Bosons with three-body repulsion on the fishbone chain at filling 2

Each site of the infinite fishbone chain (a backbone of A sites, each with two B sites hanging from it) holds any number of bosons, n = b†b. An A site (1/3 of all) has 2 backbone bonds and 2 side bonds, and a B site has 1 side bond.
H = −Σ_backbone K_ij − ½ Σ_side K_ij + Σ u_i, with K_ij = b_i†b_j + h.c. and u = 3n(n − 1) + 10n(n − 1)(n − 2).
Bound e, the lowest energy per site at mean density ⟨n⟩ = 2.

Bounds and percentage ranges are rounded outwards (lower ends down, upper ends up). Gaps and other percentages come from the printed numbers.

Anderson's bound writes H as a sum of overlapping cluster Hamiltonians h, each at least its lowest level. A chemical potential handles the density: replacing u by v = u − 40n shifts e by −80. Each h conserves N = Σ n, so small N can be diagonalized (levels at or near the minimum are rounded down, to certified floors). For the tail of large N, h is bounded by a sum of one-site floors, since ±K_ij ≤ n_i + n_j.
A backbone bond has h = −K₁₂ + (1/3)(v₁ + v₂). On |2, 2⟩, |3, 1⟩, |4, 0⟩ (symmetrized) it is [−148/3, −2√3, 0; −2√3, −82/3, −2; 0, −2, 116/3]. For N = 0…4 the lowest levels are 0, −14.3333, −27.9027, −40.1149, −49.86695. For whole n the floor is (10/3)n³ − 9n² − (26/3)n ≥ 10n − 47 on each end, so h ≥ 10N − 94, which is at least −44 from N = 5 on.
A side bond, from A to B, has h = −½K₁₂ + (1/6)v₁ + v₂. For N = 0…4 the lowest levels are 0, −40.0075, −74.0183, −80.7213, −86.41115. For whole n the floor is (5/3)n³ − 4.5n² − (13/3)n ≥ 5n − 23.5 on A and 10n³ − 27n² − 23.5n ≥ 5n − 85 on B, so h ≥ 5N − 108.5, which is at least −83.5 from N = 5 on.
So e ≥ 80 + 1/3 × (−49.86695) + 2/3 × (−86.41115) ≥ 5.7702.

For the star of bonds around an A site, let h be 0.94u − 36.3n at the centre, plus the mean of 0.06u − 2.3n − K over its 2 backbone neighbours, plus the mean of 2u − 77.2n − K over its 2 side neighbours. For N = 0…13 the lowest levels are 0, −38.801, −77.415, −113.889, −147.0909, −179.4971, −209.4876, −210.7174, −211.8969, −212.9555, −213.88987, −213.0291, −211.9432, −207.3548. For whole n the floor is 9.4n³ − 25.38n² − 22.32n ≥ 6n − 82.96 on the centre, 0.3n³ − 0.81n² − 1.14n ≥ 6n − 22.32 on each of 2 tips and 10n³ − 27n² − 22.1n ≥ 6n − 84.2 on each of 2 tips, so h ≥ 6N − 296, which is at least −212 from N = 14 on. The stars add up to H with u replaced by u − 38.6n, so e ≥ 77.2 + 1/3 × (−213.88987) ≥ 5.9033.

Trial states bound e from above. The best Gutzwiller product of one-site states that was found has n = 2. On-site energy 6 and hopping 0 give e ≤ 6.0000. Products of clusters of 2 and 1 sites, holding 1/2 of the backbone bonds, give 5.9698. A pair gas starts from n = 2 everywhere, with energy 6. Exciting a bond to (|3, 1⟩ + |1, 3⟩)/√2 costs Δ = 66, with matrix element τ = 2√3 and √3 on backbone and side bonds. Let ψ be the square root of a distribution that excites disjoint bonds with weight y² each, y = 0.052 and 0.026. As ψ ≥ 0 and no off-diagonal element of H is positive, other hops can be dropped, and a bond that is excited with probability w adds at most w(Δ − 2τ/y). The monomer–dimer recursion gives w ≥ 0.002675 and 0.0006714. With 1/3 and 2/3 bonds per site that adds at most −0.0900, so e ≤ 5.9100. Matrix-product states of bond dimension 2, 4, 8 and 12 give 5.9544, 5.9092, 5.9092 and 5.9091.

In the table, a cluster's bonds first have equal weights within a class, each with its share of its ends. Then each u, n and bond gets its own weight. The chemical potential is optimized for every entry. Sectors up to the listed N are certified one by one, on symmetric states, which hold the lowest level by Perron–Frobenius. Gaps from the reweighted bounds to 5.9091 are relative to T = 0.182, the size of the hopping energy in the matrix-product state.
clusters | sites | N ≤ | states in the largest sector | e ≥ (equal) | e ≥ (reweighted) | gap | seconds
bonds | 2, 2 | 24 | 25 | 5.7702 | 5.8189 | 50% | 0.3
stars | 5 | 14 | 960 | 5.8903 | 5.9033 | 3.2% | 0.8
sections 2 sites long | 6 | 17 | 4158 | 5.8494 | 5.8494 | 33% | 0.6

Once averaged over the lattice's symmetries, a state has the same ⟨n⟩, ⟨u⟩ and ⟨K⟩ throughout each class, and reweighting exploits that. The optimum of the equally weighted stars has these uncertified averages:
part | averages | its best share of the class's u or K
α: 1 A site of degree 4 | ⟨n⟩ = 2.00, ⟨u⟩ = 6.36 | 0.94
β: 2 A sites of degree 1 | ⟨n⟩ = 2.00, ⟨u⟩ = 6.12 | 0.06
γ: 2 B sites of degree 1 | ⟨n⟩ = 2.00, ⟨u⟩ = 6.03 | 1.00
2 backbone bonds α–β | ⟨K⟩ = 0.44 | 1.00
2 side bonds α–γ | ⟨K⟩ = 0.22 | 1.00
After reweighting, ⟨u⟩ = 6.26 on A sites, ⟨u⟩ = 6.02 on B sites, ⟨K⟩ = 0.41 on backbone bonds and ⟨K⟩ = 0.19 on side bonds. Leaving the weights of n or of u unoptimized gives 5.8960 or 5.8905. With all weights free, also making equivalent sites agree on every P(n) up to n = 5 adds nothing visible. At the reweighted optimum (5.9033) the 5-site cluster has N = 10. Thus 5.9033 ≤ e ≤ 5.9091, and the Gutzwiller bound is too high by 49% to 54% of T.

With the hopping scaled by s, using reweighted stars (the Gutzwiller bound stays at 6):
s | e ≥
1/4 | 5.9942
1/2 | 5.9765
3/4 | 5.9464
5/4 | 5.8468
3/2 | 5.7762
2 | 5.5915
As e is concave in s, the true hopping energy at s = 1 is at least (5.8468 − 5.9091)/0.25 = −0.2492 and at most (5.9091 − 5.9464)/0.25 = −0.1492.